Band minimum with Rashba spin–orbit coupling and a Zeeman term, in a rectangular lattice with plane group pg

A spin-½ particle in the infinite plane has H = p² + 1.5 p₁σy − 1.5 p₂σx + 0.8 σz + V, where p₁ and p₂ are the components of −i∇ along ∇x and across it (on the side of ∇y), and

V = 1.5 C₁ − C₂ − C₃
C₁ = sin x sin y
C₂ = sin x cos y
C₃ = cos x cos 2y

The coordinates are the phases bᵢ·r of the cell's reciprocal basis, so ∇² = ∂x² + 0.75∂y², with energies in units of ħ²b₁²/2m. Reciprocal vectors G = (h, j) have integer entries, and |G|² = h² + 0.75j². Bound its least energy E₁ over all Bloch vectors. Γ is the point k = 0.

Bounds are rounded outwards (lower ones down, upper ones up), and squared distances are rounded up. Percentages come from the printed numbers.

Term by term V ≥ −(1.5×1 + 1×1 + 1×1) = −3.5, and subdividing the cell proves V ≥ v = −1.92. First bound E₀, the least energy of p² + V, whose eigenfunction is positive and so fully symmetric.

function | t = p² | mean square
f₁ = 1 | 0 | 1
f₂ = sin x sin y | 1.75 | 1/4
f₃ = sin x cos y | 1.75 | 1/4
f₄ = cos 2y | 3 | 1/2
f₅ = sin 2y | 3 | 1/2
f₆ = cos 2x | 4 | 1/2
f₇ = cos x cos 2y | 4 | 1/4
f₈ = sin 2x sin y | 4.75 | 1/4
f₉ = cos 2x cos 2y | 7 | 1/4
f₁₀ = cos 2x sin 2y | 7 | 1/4
f₁₁ = sin 2x sin 3y | 10.75 | 1/4

C₁f₁ = f₂
C₂f₁ = f₃
C₃f₁ = f₇
Vf₁ = 1.5 f₂ − f₃ − f₇
C₁f₂ = (1/4) f₁ − (1/4) f₄ − (1/4) f₆ + (1/4) f₉
C₂f₂ = (1/4) f₅ − (1/4) f₁₀
C₃f₂ = −(1/4) f₈ + (1/4) f₁₁
Vf₂ = 0.375 f₁ − 0.375 f₄ − 0.25 f₅ − 0.375 f₆ + 0.25 f₈ + 0.375 f₉ + 0.25 f₁₀ − 0.25 f₁₁

Orthogonal to f₁ and f₂, p² + V ≥ t + v ≥ 1 − 1.92 = −0.92. So E = −0.921 is a lower bound if the Schur complement of p² + V − E on f₁ and f₂ is nonnegative. Each other function lowers that by at most the product of its couplings over t + v − E, which leaves [[a, b], [b, c]], with
a = 0.921 − 0.25/0.751 − 0.25/3.001 ≥ 0.5048
c = 0.66775 − 0.1015625/2.001 − 0.0703125/3.001 − 0.015625/3.751 − (13/256)/6.001 − 0.015625/9.751 ≥ 0.5793
b = 0.375
As a > 0 and ac ≥ b², E₀ ≥ −0.921. From above, f₁ + u f₂ has energy (0.75 u + 0.4375 u²)/(1 + 0.25 u²), and u = −0.74 gives E₀ ≤ −0.277. More functions give −0.470 ≤ E₀ ≤ −0.469.

Without V the least energy is min [p² − √(2.25 p² + 0.64)] = −3049/3600, so E₁ ≥ −2.77. Multiplying the minimizing spinor plane wave by that eigenfunction gives E₁ ≤ E₀ − 3049/3600 ≤ −1.31. Completing squares, H = (p₁ + 0.75σy)² + (p₂ − 0.75σx)² − 1.125 + 0.8σz + V. A gauge field, even a matrix one, can't bring the kinetic energy below that of the spinor's modulus, so this diamagnetic inequality gives E₁ ≥ E₀ − 1.125 − 0.8 ≥ −2.40. Or give a share s of p² to the spin terms and the rest to V, and add the two parts' least energies. These rows include the best of s = 0.1, 0.2, …, 0.9:

s | spin part ≥ | lattice part ≥ | E₁ ≥
0.4 | −1.53 | −0.69 | −2.22
0.6 | −1.11 | −0.86 | −1.97
0.8 | −0.94 | −1.14 | −2.08

V's symmetries, with the spin turned to match and time reversed for each reflection, leave 1/2 of the zone, a quadrilateral with corners X = (1/2, 0), X′ = (−1/2, 0), S = (1/2, 1/2) and S′ = (−1/2, 1/2). Keep 222 spinor waves, and use H ≥ p² − 1.5 |p| − 2.72 on the rest, with |p| ≥ |G| − max |k|, in a Schur complement at energy 0.5, to get a lower matrix. Cut the domain into cells, and let μ be the lower matrix's least eigenvalue at k, which is at most the lowest band there. For any point c, μ − |k − c|² is concave in k, so its least value at the corners bounds the whole cell. With rounded entries, eight triangles give E₁ ≥ −1.74:

corners | μ there | c | squared distance to c | least difference
(−1/4, 1/8), X′, S′ | −1.67, −1.65, −1.65 | (−0.41, 0.25) | 0.04, 0.06, 0.06 | −1.71
(0, 0), X′, (0, 1/4) | −1.68, −1.65, −1.67 | (−0.22, 0.1) | 0.06, 0.09, 0.07 | −1.74
(0, 1/4), (−1/4, 1/8), S′ | −1.67, −1.67, −1.65 | (−0.23, 0.37) | 0.07, 0.05, 0.09 | −1.74
(0, 1/4), (0, 1/2), S′ | −1.67, −1.65, −1.65 | (−0.23, 0.37) | 0.07, 0.07, 0.09 | −1.74
(0, 1/4), S, (0, 1/2) | −1.67, −1.65, −1.65 | (0.23, 0.37) | 0.07, 0.09, 0.07 | −1.74
(1/4, 1/8), S, (0, 1/4) | −1.67, −1.65, −1.67 | (0.23, 0.37) | 0.05, 0.09, 0.07 | −1.74
X, (0, 0), (0, 1/4) | −1.65, −1.68, −1.67 | (0.22, 0.1) | 0.09, 0.06, 0.07 | −1.74
X, S, (1/4, 1/8) | −1.65, −1.65, −1.67 | (0.41, 0.25) | 0.06, 0.06, 0.04 | −1.71

Ritz's value at Γ gives E₁ ≤ −1.673404. The slack is the distance to the best upper bound, as a share of E₀ − E₁ ≈ 1.20. Now bisect the worst cell repeatedly, each half keeping its parent's bound if that is better. Here the corner values and distances aren't rounded.

method | E₁ ≥ | slack | time
diamagnetic | −2.40 | 61% | –
sharing, s = 0.6 | −1.97 | 25% | –
two triangles | −1.95 | 23% | 0.1 s
eight triangles | −1.732 | 4.9% | 0.7 s
30 triangles | −1.685 | 0.97% | 2.7 s
120 triangles | −1.673480 | 0.0063% | 11 s

So −1.673480 ≤ E₁ ≤ −1.673404. The spin terms gain between 1.42 and 1.43 times what they do without V. At other couplings:

spin–orbit terms times | E₀ − E₁ | without V | a near-best k
0.5 | [0.86, 0.87] | 0.80 | (0, 0)
1 | [1.20, 1.21] | 0.85 | (0, 0)
1.5 | [1.88, 1.89] | 1.39 | (0, 0)